A rotor, row by row in Fourier space

(a) A particle on a ring has H = p² + V on 2π-periodic functions, with p = −i d/dθ and V = −10 cos θ − (1/2) cos 3θ. Enclose its lowest energy E₀.
(b) As in (a), with V = −10 cos θ − cos 3θ.
(c) As in (a), with V = −10 cos θ − 4 cos 3θ.

Bounds are rounded outwards (lower ones down, upper ones up). Gaps and percentages come from the rounded numbers as printed.

(a) On e^(inθ), H has the diagonal dₙ = n², with −5 at distance 1 and −1/4 at distance 3. For weights wₙ > 0, 2|ab| ≤ ta² + b²/t with t = wₘ/wₙ on each link shows that H ≥ E if (dₙ − E)wₙ ≥ Σ|Hₙₘ|wₘ, summed over m ≠ n, in every row. Start from w = 1 and raise the weights to the least integers that work.

For E = −17/2 the weights are 2, 3, 5, 6, 5, 3, 2 at n = −3, …, 3, and by symmetry half the rows suffice:
  n = 0: (17/2)·6 = 51 ≥ 5(5 + 5) + (1/4)(2 + 2) = 51
  n = 1: (19/2)·5 = 95/2 ≥ 5(6 + 3) + (1/4)(3 + 1) = 46
  n = 2: (25/2)·3 = 75/2 ≥ 5(5 + 2) + (1/4)(5 + 1) = 73/2
  n = 3: (35/2)·2 = 35 ≥ 5(3 + 1) + (1/4)(6 + 1) = 87/4
Further out w = 1, the left side is at least 49/2 and the right at most 33/2. So E₀ ≥ −17/2 = −8.5.

For E = −81/10 the weights are 2, 6, 15, 28, 35, 28, 15, 6, 2 at n = −4, …, 4, and by symmetry half the rows suffice:
  n = 0: (81/10)·35 = 567/2 ≥ 5(28 + 28) + (1/4)(6 + 6) = 283
  n = 1: (91/10)·28 = 1274/5 ≥ 5(35 + 15) + (1/4)(15 + 2) = 1017/4
  n = 2: (121/10)·15 = 363/2 ≥ 5(28 + 6) + (1/4)(28 + 1) = 709/4
  n = 3: (171/10)·6 = 513/5 ≥ 5(15 + 2) + (1/4)(35 + 1) = 94
  n = 4: (241/10)·2 = 241/5 ≥ 5(6 + 1) + (1/4)(28 + 1) = 169/4
Further out w = 1, the left side is at least 331/10 and the right at most 19. So E₀ ≥ −81/10 = −8.1.

The amplitudes 1, 2, 6, 12, 15, 12, 6, 2, 1 from n = −4 give E₀ ≤ [16 + 36 + 144 + 144 + 144 + 144 + 36 + 16 − 10(2 + 12 + 72 + 180 + 180 + 72 + 12 + 2) − (1/2)(12 + 30 + 72 + 72 + 30 + 12)]/(1 + 4 + 36 + 144 + 225 + 144 + 36 + 4 + 1) = −4754/595 < −7.989.

So −8.100 ≤ E₀ ≤ −7.989, a gap of 4.5% of the zero-point energy (2.49). Numerically (uncertified) E₀ ≈ −8.0115. On the same scale the lower bounds −8.500 and −8.100 miss it by 20% and 3.6%, and the upper by 0.90%.

(b) On e^(inθ), H has the diagonal dₙ = n², with −5 at distance 1 and −1/2 at distance 3.

For E = −17/2 the weights are 2, 4, 8, 14, 17, 14, 8, 4, 2 at n = −4, …, 4, and by symmetry half the rows suffice:
  n = 0: (17/2)·17 = 289/2 ≥ 5(14 + 14) + (1/2)(4 + 4) = 144
  n = 1: (19/2)·14 = 133 ≥ 5(17 + 8) + (1/2)(8 + 2) = 130
  n = 2: (25/2)·8 = 100 ≥ 5(14 + 4) + (1/2)(14 + 1) = 195/2
  n = 3: (35/2)·4 = 70 ≥ 5(8 + 2) + (1/2)(17 + 1) = 59
  n = 4: (49/2)·2 = 49 ≥ 5(4 + 1) + (1/2)(14 + 1) = 65/2
Further out w = 1, the left side is at least 67/2 and the right at most 39/2. So E₀ ≥ −17/2 = −8.5.

For E = −83/10 the weights are 3, 7, 16, 29, 36, 29, 16, 7, 3 at n = −4, …, 4, and by symmetry half the rows suffice:
  n = 0: (83/10)·36 = 1494/5 ≥ 5(29 + 29) + (1/2)(7 + 7) = 297
  n = 1: (93/10)·29 = 2697/10 ≥ 5(36 + 16) + (1/2)(16 + 3) = 539/2
  n = 2: (123/10)·16 = 984/5 ≥ 5(29 + 7) + (1/2)(29 + 1) = 195
  n = 3: (173/10)·7 = 1211/10 ≥ 5(16 + 3) + (1/2)(36 + 1) = 227/2
  n = 4: (243/10)·3 = 729/10 ≥ 5(7 + 1) + (1/2)(29 + 1) = 55
Further out w = 1, the left side is at least 333/10 and the right at most 57/2. So E₀ ≥ −83/10 = −8.3.

The amplitudes 1, 2, 6, 11, 14, 11, 6, 2, 1 from n = −4 give E₀ ≤ [16 + 36 + 144 + 121 + 121 + 144 + 36 + 16 − 10(2 + 12 + 66 + 154 + 154 + 66 + 12 + 2) − (11 + 28 + 66 + 66 + 28 + 11)]/(1 + 4 + 36 + 121 + 196 + 121 + 36 + 4 + 1) = −532/65 < −8.184.

So −8.300 ≤ E₀ ≤ −8.184, a gap of 4.2% of the zero-point energy (2.79). Numerically (uncertified) E₀ ≈ −8.2121. On the same scale the lower bounds −8.500 and −8.300 miss it by 10% and 3.2%, and the upper by 1.0%.

(c) On e^(inθ), H has the diagonal dₙ = n², with −5 at distance 1 and −2 at distance 3.

For E = −21/2 the weights are 2, 3, 5, 7, 8, 7, 5, 3, 2 at n = −4, …, 4, and by symmetry half the rows suffice:
  n = 0: (21/2)·8 = 84 ≥ 5(7 + 7) + 2(3 + 3) = 82
  n = 1: (23/2)·7 = 161/2 ≥ 5(8 + 5) + 2(5 + 2) = 79
  n = 2: (29/2)·5 = 145/2 ≥ 5(7 + 3) + 2(7 + 1) = 66
  n = 3: (39/2)·3 = 117/2 ≥ 5(5 + 2) + 2(8 + 1) = 53
  n = 4: (53/2)·2 = 53 ≥ 5(3 + 1) + 2(7 + 1) = 36
Further out w = 1, the left side is at least 71/2 and the right at most 27. So E₀ ≥ −21/2 = −10.5.

For E = −49/5 the weights are 2, 3, 7, 14, 26, 40, 47, 40, 26, 14, 7, 3, 2 at n = −6, …, 6, and by symmetry half the rows suffice:
  n = 0: (49/5)·47 = 2303/5 ≥ 5(40 + 40) + 2(14 + 14) = 456
  n = 1: (54/5)·40 = 432 ≥ 5(47 + 26) + 2(26 + 7) = 431
  n = 2: (69/5)·26 = 1794/5 ≥ 5(40 + 14) + 2(40 + 3) = 356
  n = 3: (94/5)·14 = 1316/5 ≥ 5(26 + 7) + 2(47 + 2) = 263
  n = 4: (129/5)·7 = 903/5 ≥ 5(14 + 3) + 2(40 + 1) = 167
  n = 5: (174/5)·3 = 522/5 ≥ 5(7 + 2) + 2(26 + 1) = 99
  n = 6: (229/5)·2 = 458/5 ≥ 5(3 + 1) + 2(14 + 1) = 50
Further out w = 1, the left side is at least 294/5 and the right at most 31. So E₀ ≥ −49/5 = −9.8.

The amplitudes 1, 2, 4, 7, 11, 13, 11, 7, 4, 2, 1 from n = −5 give E₀ ≤ [25 + 64 + 144 + 196 + 121 + 121 + 196 + 144 + 64 + 25 − 10(2 + 8 + 28 + 77 + 143 + 143 + 77 + 28 + 8 + 2) − 4(7 + 22 + 52 + 77 + 77 + 52 + 22 + 7)]/(1 + 4 + 16 + 49 + 121 + 169 + 121 + 49 + 16 + 4 + 1) = −5324/551 < −9.662.

So −9.800 ≤ E₀ ≤ −9.662, a gap of 3.2% of the zero-point energy (4.30). Numerically (uncertified) E₀ ≈ −9.6960. On the same scale the lower bounds −10.500 and −9.800 miss it by 19% and 2.4%, and the upper by 0.79%.